Bounds on the magnetization curve of the spin-1/2 Heisenberg antiferromagnet on the body-centred tetragonal lattice, J = (1, 1/2)

Spins 1/2 sit on the infinite body-centred tetragonal lattice (square layers, each over the squares' centres of the last). Its 3D cell has one site (A), and A(0,0,1) is A shifted by (0,0,1) cells. Each cell's six bonds form two symmetry classes:
class 1, J₁ = 1: A–A(0,0,1), A–A(1,−1,0) (in a layer, making sheets)
class 2, J₂ = 1/2: A–A(1,0,0), A–A(0,1,0), A–A(1,0,1), A–A(0,1,1) (between layers, making a connected net)
H = Σ J Sᵢ·Sⱼ − h Σ Sᶻᵢ counts each bond once, with ħ = 1. Bound the ground-state energy per site e at every h ≥ 0, and the field h* at which all spins become polarized.

Decimal bounds and ranges are rounded outwards (lower ends down, upper ends up). Gaps come from the rounded bounds.

Let c₁, c₂ be the mean of ⟨S·S⟩ over each class, and m that of ⟨Sᶻ⟩. Then e = 2c₁ + 2c₂ − hm. A piece with total spin T has Tᶻ ≤ T, so any rising line under its levels, plotted against T, is an operator inequality in Tᶻ. Averaged over the piece's symmetry copies, it holds for these means in any state. S₁, S₂, … are a piece's spins as listed, and a sum of spins shares its letter with its quantum number.

The bond A–A(0,0,1) has levels −3/4, 1/4 at T = 0, 1, so c₁ ≥ max[−3/4, 2m − 3/4].
The bond A–A(1,0,0) likewise gives c₂ ≥ max[−3/4, 2m − 3/4].
(a) On the square pyramid {A, A(1,0,0), A(0,1,1), A(0,1,0), A(1,0,1)}, K = S₂+S₃, L = S₄+S₅ and T = S₁+K+L give S₁·K + S₁·L + K·L = (1/2)T(T+1) − (1/2)L(L+1) − (1/2)K(K+1) − 3/8. Its lowest level for each T is −2, −1/2, 2 at T = 1/2, 3/2, 5/2, and Tᶻ averages to 5m. So
  4c₁ + 4c₂ ≥ max[−2, (15/2)m − 11/4, (25/2)m − 17/4].

Minimizing e under these, with c₁ ≤ 1/4, c₂ ≤ 1/4 and |m| ≤ 1/2, gives a broken line:
h | optimal c₁, c₂ | optimal m | e ≥
0 to 15/4 | 1/20, −11/20 | 1/10 | −1 − (1/10)h
15/4 to 25/4 | 1/40, −3/20 | 3/10 | −1/4 − (3/10)h
above 25/4 | 1/4, 1/4 | 1/2 | 1 − (1/2)h
As e is concave in h, and its slope is at least −1/2, only the corners need proof, each by a positive combination of the inequalities:
  h = 0: e = 2(c₁ + c₂) ≥ −1
  h = 15/4: e = (1/4)(8c₁ + 8c₂ − 15m) ≥ −11/8
  h = 25/4: e = (1/4)(8c₁ + 8c₂ − 25m) ≥ −17/8

Trial states give upper bounds. In the cone state the spins have an azimuth advancing by 0°, 180° and 180° per cell along the axes, and one polar angle θ. So e ≤ −(1/2) sin²θ + cos²θ − (1/2)h cos θ, which is least at cos θ = (1/6)h, up to 1.
State 1 has all spins up: c₁ = 1/4, c₂ = 1/4 and m = 1/2, so e ≤ 1 − (1/2)h.

The pieces are added one at a time below. Gaps are relative to 0.500, the size of the trial energy at h = 0. The last column is what the inequalities allow once e is at most the trial energy, before that is rounded.
h | e ≥ from bonds | with (a) | e ≤ | gap | m over its saturated value
0 | −3.000 | −1.000 | −0.500 (cone) | 100% | ≤ 0.47
1 | −3.000 | −1.100 | −0.541 (cone) | 112% | ≤ 0.61
2 | −3.000 | −1.200 | −0.666 (cone) | 107% | ≤ 0.69
3 | −3.000 | −1.300 | −0.875 (cone) | 85% | ≤ 0.77
4 | −3.000 | −1.450 | −1.166 (cone) | 57% | 0.08 to 0.86
5 | −3.000 | −1.750 | −1.541 (cone) | 42% | 0.26 to 0.94
6 | −3.000 | −2.050 | −2.000 (state 1) | 10% | 0.55 to 1.00

Above h = 25/4 the lower bound equals the polarized state's energy, so h* ≤ 25/4. The cone is lower than that state up to h = 6. So 6.000 ≤ h* ≤ 6.250.